A Jastrow factor for the transverse-field Ising model on an infinite chain of linked triangles

Each site has a spin ½ with Pauli matrices X, Y, Z, and a string is a product of these. H is the sum of h over all shifts of the site numbers by multiples of 3. Enclose the ground-state energy per cell, e₀, for
  (a) h = −4Z₁Z₂ − 2Z₁Z₃ − 2Z₂Z₃ − 2Z₃Z₄ − X₁ − X₂ − X₃
  (b) h = −Z₁Z₂ − Z₁Z₃ − Z₂Z₃ − Z₃Z₄ − X₁ − X₂ − X₃
  (c) h = −4Z₁Z₂ − 4Z₁Z₃ − 3Z₂Z₃ − 4Z₃Z₄ − 4X₁ − 4X₂ − 3X₃

Bounds are rounded outwards (lower ones down, upper ones up). Percentages come from the rounded numbers as printed.

(a) Call a bond broken if its ZZ term is positive, and let ψ be the product of a factor x for each broken bond. No off-diagonal element of H is positive, so the least value of Hψ/ψ is a lower bound (Barta). Flipping a spin multiplies ψ by x for each of its bonds that breaks, and by 1/x for each that heals. Divide the size of each ZZ coupling into shares for its first and second site. Then Hψ/ψ is a sum over sites of a field term, the coefficient of X times those factors, and a bond term, the shares of the broken bonds minus those of the others. Each site can be minimized separately. Take
bond | x | shares of its two sites
1–2 | 2/5 | 2, 2
1–3 | 3/5 | 3/4, 5/4
2–3 | 2/5 | 1, 1
3–4 | 3/5 | 5/4, 3/4
Each line names a site's bonds, up to shifts, and gives its field term plus its bond term for every pattern, in binary order with 1 for broken (00, 01, 10, 11 for two bonds):
  site 1 (3–4, 1–2, 1–3), x = (3/5, 2/5, 3/5), shares (3/4, 2, 3/4): −18/125 − 7/2, −2/5 − 2, −9/10 + 1/2, −5/2 + 2, −2/5 − 2, −10/9 − 1/2, −5/2 + 2, −125/18 + 7/2; least −911/250
  site 2 (1–2, 2–3), x = (2/5, 2/5), shares (2, 1): −4/25 − 3, −1 − 1, −1 + 1, −25/4 + 3; least −13/4
  site 3 (1–3, 2–3, 3–4), x = (3/5, 2/5, 3/5), shares (5/4, 1, 5/4): −18/125 − 7/2, −2/5 − 1, −9/10 − 3/2, −5/2 + 1, −2/5 − 1, −10/9 + 3/2, −5/2 + 1, −125/18 + 7/2; least −911/250
So e₀ ≥ −911/250 − 13/4 − 911/250 = −10.538.

For an upper bound, take the state (unnormalized, with Z = 1 on ↑), repeated every three sites:
  |↓↑↓⟩ + |↓↓↑⟩ + 7|↓↓↓⟩ on sites 1, 2 and 3, with ⟨X₁⟩ = 0, ⟨Z₁⟩ = −1, ⟨X₂⟩ = ⟨X₃⟩ = 14/51, ⟨Z₃⟩ = −49/51, ⟨Z₁Z₂⟩ = ⟨Z₁Z₃⟩ = 49/51, ⟨Z₂Z₃⟩ = 47/51
A term's mean is the product of its parts' means in the blocks. This gives ⟨h⟩ = −4·(49/51) − 2·(49/51) − 2·(47/51) − 2·(−49/51)·(−1) − 14/51 − 14/51 = −514/51 ≤ −10.0784.

Hence −10.538 ≤ e₀ ≤ −10.0784, a gap of 4.6% of the trial energy's depth below the spectrum's mean (at 0). A ring of 12 sites gives −10.230 (uncertified).

(b) Take
bond | x | shares of its two sites
1–2 | 3/5 | 1/2, 1/2
1–3 | 3/4 | 1/2, 1/2
2–3 | 3/5 | 3/4, 1/4
3–4 | 3/4 | 1/2, 1/2
The site terms are
  site 1 (3–4, 1–2, 1–3), x = (3/4, 3/5, 3/4), shares (1/2, 1/2, 1/2): −27/80 − 3/2, −3/5 − 1/2, −15/16 − 1/2, −5/3 + 1/2, −3/5 − 1/2, −16/15 + 1/2, −5/3 + 1/2, −80/27 + 3/2; least −147/80
  site 2 (1–2, 2–3), x = (3/5, 3/5), shares (1/2, 3/4): −9/25 − 5/4, −1 + 1/4, −1 − 1/4, −25/9 + 5/4; least −161/100
  site 3 (1–3, 2–3, 3–4), x = (3/4, 3/5, 3/4), shares (1/2, 1/4, 1/2): −27/80 − 5/4, −3/5 − 1/4, −15/16 − 3/4, −5/3 + 1/4, −3/5 − 1/4, −16/15 + 3/4, −5/3 + 1/4, −80/27 + 5/4; least −185/108
So e₀ ≥ −147/80 − 161/100 − 185/108 ≥ −5.1605.

For an upper bound, take these blocks side by side, repeated every three sites:
  6|↑⟩ + |↓⟩ on site 1, with ⟨X₁⟩ = 12/37, ⟨Z₁⟩ = 35/37
  4|↑⟩ + |↓⟩ on site 2, with ⟨X₂⟩ = 8/17, ⟨Z₂⟩ = 15/17
  6|↑⟩ + |↓⟩ on site 3, with ⟨X₃⟩ = 12/37, ⟨Z₃⟩ = 35/37
This gives ⟨h⟩ = −(35/37)·(15/17) − (35/37)·(35/37) − (15/17)·(35/37) − (35/37)·(35/37) − 12/37 − 8/17 − 12/37 ≤ −4.5781.

Hence −5.1605 ≤ e₀ ≤ −4.5781, a gap of 13% of the trial energy's depth below the spectrum's mean (at 0). A ring of 12 sites gives −4.595.

(c) Take
bond | x | shares of its two sites
1–2 | 3/5 | 5/4, 11/4
1–3 | 3/4 | 9/4, 7/4
2–3 | 3/5 | 2, 1
3–4 | 3/4 | 7/4, 9/4
The site terms are
  site 1 (3–4, 1–2, 1–3), x = (3/4, 3/5, 3/4), shares (9/4, 5/4, 9/4): −27/20 − 23/4, −12/5 − 5/4, −15/4 − 13/4, −20/3 + 5/4, −12/5 − 5/4, −64/15 + 13/4, −20/3 + 5/4, −320/27 + 23/4; least −71/10
  site 2 (1–2, 2–3), x = (3/5, 3/5), shares (11/4, 2): −36/25 − 19/4, −4 − 3/4, −4 + 3/4, −100/9 + 19/4; least −229/36
  site 3 (1–3, 2–3, 3–4), x = (3/4, 3/5, 3/4), shares (7/4, 1, 7/4): −81/80 − 9/2, −9/5 − 1, −45/16 − 5/2, −5 + 1, −9/5 − 1, −16/5 + 5/2, −5 + 1, −80/9 + 9/2; least −441/80
So e₀ ≥ −71/10 − 229/36 − 441/80 ≥ −18.9737.

For an upper bound, take these blocks side by side, repeated every three sites:
  6|↑⟩ + |↓⟩ on site 1, with ⟨X₁⟩ = 12/37, ⟨Z₁⟩ = 35/37
  4|↑⟩ + |↓⟩ on site 2, with ⟨X₂⟩ = 8/17, ⟨Z₂⟩ = 15/17
  7|↑⟩ + |↓⟩ on site 3, with ⟨X₃⟩ = 7/25, ⟨Z₃⟩ = 24/25
This gives ⟨h⟩ = −4·(35/37)·(15/17) − 4·(35/37)·(24/25) − 3·(15/17)·(24/25) − 4·(24/25)·(35/37) − 4·(12/37) − 4·(8/17) − 3·(7/25) ≤ −17.1643.

Hence −18.9737 ≤ e₀ ≤ −17.1643, a gap of 11% of the trial energy's depth below the spectrum's mean (at 0). A ring of 12 sites gives −17.224.